# A lower bound from local energies: 5 electrons in 4 orbitals of the methylperoxyl radical with its C–O2 bond stretched to 1.65 Å

The methylperoxyl radical (CH₃O₂, SMILES CO[O], with its heavy atoms numbered from the left), with its C–O2 bond stretched from 1.41 to 1.65 Å. Bond lengths in Å: O2–O3 1.30. We keep 5 electrons in 4 atom-centred combinations of ROHF/cc-pVDZ orbitals of the doublet, and freeze the other 20. They are 1 = p(O2), 2 = p(O3), 3 = sp(C→O2), 4 = sp(O2→C). Only the Coulomb integrals (pp|qq) and the larger exchange integrals (pq|pq) are kept, and the mean field of the others is included in h.

H = Σ h_pq E_pq + ½ Σ (pq|rs) (E_pq E_rs − δ_qr E_ps), where E_pq = a†_p↑ a_q↑ + a†_p↓ a_q↓. It is defined by these rounded integrals, in units of 5 millihartree, with h_pq = h_qp and (pq|rs) = (qp|rs) = (rs|pq). Any others are zero.
h11 = −574, h22 = −412, h33 = −367, h44 = −634, h12 = −24, h34 = −62
(11|11) = 158, (11|22) = 73, (11|33) = 73, (11|44) = 152, (22|22) = 165, (22|33) = 48, (22|44) = 71, (33|33) = 137, (33|44) = 90, (44|44) = 196
(14|14) = 13

Proved bounds are rounded outwards, and the gaps between them come from the printed numbers. Means, estimates and other approximate numbers below are rounded one at a time, so a list of them can miss its exact total in the last digit, and one that shows as zero may just be small. The bounds and gains that are used to compare choices come from unrounded coefficients, so a proof with rounded ones can differ from them. Choices that are combined are tuned again together, so their gains do not simply add.

The aim is to bound the lowest energy E with three up and two down electrons from below, using only a guess at the sizes of the ground state's amplitudes.

## A trial state

For an upper bound use a Gutzwiller state ψ. Start from the determinant with these molecular orbitals, given as unnormalized combinations of orbitals 1 to 4:
two electrons in each of (5, 2, 0, 0) and (0, 0, 13, 20)
one up electron in (−2, 5, 0, 0)
Expand it in occupations of the original orbitals, and multiply each term by g_p for every doubly occupied p, with g = (1, 1, 0.75, 0.75).
Let z1 be the number of electrons in orbital 1 minus one, m1 its up electrons minus its down electrons, and so on. Summing exactly over the determinants of ψ gives, after rounding,
⟨z⟩ ≈ (0.86, 0.14, −0.31, 0.31)
⟨z²⟩ ≈ (0.86, 0.14, 0.44, 0.44)
The off-diagonal elements of h contribute −130.60 to its energy and the rest of H −1591.17, both rounded up, so E ≤ −1721.77.

## One square for each pair of determinants

Choose any positive number u_I for each determinant I. If H connects I and J by the element t, take the vector v = u_J |I⟩ ± u_I |J⟩, with the sign of t. The nonnegative operator |t| v v†/(u_I u_J) has that same element, and has |t| u_J/u_I and |t| u_I/u_J on its diagonal. Subtracting one of these for every such pair leaves a diagonal operator, with the values
e_I = H_II − Σ_J |H_IJ| u_J/u_I, summed over J ≠ I.
So E is at least the lowest of these local energies, which is Barta's inequality. The off-diagonal elements of H are the h_pq, for an electron that moves between p and q, and the exchange integrals (pq|pq), for two opposite spins that change places or a pair that moves. Measure the local energies from −1618, the lowest H_II, and write a determinant by what each orbital holds.

Taking every u = 1 gives Gershgorin's bound.

The lowest local energies are those of these determinants, and of any with the same sum:
|2↑↑↓⟩: 7 − 2·62 − 24 = −141
|2↑02⟩: 14 − 2·62 − 24 = −134
|↑202⟩: 34 − 2·62 − 24 = −114
So E ≥ −1618 − 141 = −1759. The mean local energy, weighted by u², is about −14.83.
That mean is the energy of u itself when the signs are ignored, so no choice of u can give a bound above it.

## Improving the guess

Raising u for a determinant raises its own local energy and lowers its neighbours'. So u should grow where the local energy is lowest. Take u to be a product of factors g^f, like a Jastrow factor, where each f is a simple function of the occupations. These are the families to try:
- each orbital's charge: z1, z2, z3, z4
- Gutzwiller factors: z1², z2², z3², z4²
- each orbital's spin: m1, m2, m3, m4
- spins across the strong hops: m1 m2, m3 m4
- charges across the strong hops: z1 z2, z3 z4
- both ends of a strong hop charged: z1² z2², z3² z4²
- other pairs of charges: z1 z3, z1 z4, z2 z3, z2 z4
- other coupled spins: m1 m4
A family is promising if it accounts for much of the variation in the local energy. So each round shows the share of its variance, weighted by u², that a least-squares fit gains from the family. But the bound depends only on the lowest local energies, so a family helps only if it tells those determinants from their neighbours. The last column is the lowest local energy with that family added, when all the g are tuned to make it highest (computed, not proved). We take the best by that column, for up to four rounds. After each choice we tune the g with a preference for values near 1, round them, and then adjust them in steps of 0.01 to raise the bound. That preference, as well as the rounding, can leave the bound below the value in the table.

## Round 1

| family | share of the variance | lowest local energy |
| --- | --- | --- |
| each orbital's charge | 48% | −128.7 |
| Gutzwiller factors | 39% | −129.5 |
| each orbital's spin | 5% | −133.2 |
| spins across the strong hops | 21% | −137.5 |
| charges across the strong hops | 12% | −137.5 |
| both ends of a strong hop charged | 21% | −137.5 |
| other pairs of charges | 42% | −141.0 |
| other coupled spins | 1% | −141.0 |

Take each orbital's charge. Tuning, rounding and adjusting the g gives
u = 1.53^(z1) · 0.66^(z2) · 0.93^(z3) · 1.08^(z4)

The lowest local energies are those of these determinants, and of any with the same sum, where the ratios are shown rounded:
|↑↓↑2⟩: 0 − 24·2.3182 − 62·0.8611 − 24·0.4314 ≈ −119.38
|2↑↑↓⟩: 7 − 62·1.1613 − 62·0.8611 − 24·0.4314 ≈ −128.74
|↑202⟩: 34 − 124·0.8611 − 24·2.3182 ≈ −128.41
So E ≥ −1618 − 128.75 = −1746.75. The mean local energy, weighted by u², is about −15.47.

## Round 2

| family | share of the variance | lowest local energy |
| --- | --- | --- |
| Gutzwiller factors | 29% | −110.8 |
| each orbital's spin | 9% | −128.7 |
| spins across the strong hops | 22% | −110.9 |
| charges across the strong hops | 6% | −110.9 |
| both ends of a strong hop charged | 24% | −110.9 |
| other pairs of charges | 37% | −125.3 |
| other coupled spins | 0% | −128.7 |

Take Gutzwiller factors. Tuning, rounding and adjusting the g gives
u = 1.75^(z1) · 1.05^(z2) · 0.6^(z3) · 0.89^(z4) · 0.95^(z1²) · 1.05^(z2²) · 0.88^(z3²) · 0.87^(z4²)

The lowest local energies are those of these determinants, and of any with the same sum, where the ratios are shown rounded:
|2↑↑↓⟩: 7 − 62·1.13564 − 62·0.51613 − 24·0.66316 ≈ −111.33
|2↑02⟩: 14 − 124·0.8806 − 24·0.6632 ≈ −111.11
|↑202⟩: 34 − 124·0.8806 − 24·1.5079 ≈ −111.38
So E ≥ −1618 − 111.39 = −1729.39. The mean local energy, weighted by u², is about −35.81.

## Round 3

| family | share of the variance | lowest local energy |
| --- | --- | --- |
| each orbital's spin | 17% | −110.8 |
| spins across the strong hops | 23% | −110.8 |
| charges across the strong hops | 16% | −110.8 |
| both ends of a strong hop charged | 10% | −110.8 |
| other pairs of charges | 18% | −104.8 |
| other coupled spins | 1% | −110.8 |

Take other pairs of charges. Tuning, rounding and adjusting the g gives
u = 1.63^(z1) · 0.86^(z2) · 0.72^(z3) · 1.01^(z4) · 1.17^(z1²) · 0.86^(z2²) · 0.88^(z3²) · 0.87^(z4²) · 1.14^(z1 z3) · 1.22^(z1 z4) · 0.88^(z2 z3) · 1.15^(z2 z4)

The lowest local energies are those of these determinants, and of any with the same sum, where the ratios are shown rounded:
|↑↓↑2⟩: 0 − 24·2.0232 − 62·0.7211 − 24·0.5004 ≈ −105.27
|2↑↑↓⟩: 7 − 62·1.14933 − 62·0.50999 − 24·0.38781 ≈ −105.19
|2↑02⟩: 14 − 124·0.87007 − 24·0.47357 ≈ −105.25
So E ≥ −1618 − 105.28 = −1723.28. The mean local energy, weighted by u², is about −44.84.

## Round 4

| family | share of the variance | lowest local energy |
| --- | --- | --- |
| each orbital's spin | 12% | −104.8 |
| spins across the strong hops | 23% | −104.8 |
| charges across the strong hops | 0% | −104.8 |
| both ends of a strong hop charged | 0% | −104.8 |
| other coupled spins | 1% | −104.8 |

None of these beats the previous table's best by more than 2 millihartree, so stop.

## Where the slack is

The bound is about 1.51 below the upper bound. In ψ the squares account for 1.14 of that, and local energies above the lowest for 0.36. Rounding accounts for the remaining 0.01. A perfect u would give about −1722.34 (computed, not proved), which is the lowest energy if every off-diagonal element of H is made negative. That is E itself, to these digits, so the fermions' signs cost nothing here.

## Result

So −1723.28 ≤ E ≤ −1721.77 is proved for this Hamiltonian. The window is 1.51 wide (about 7.6 millihartree). Diagonalizing in floating point gives E ≈ −1722.34, which isn't part of the proof.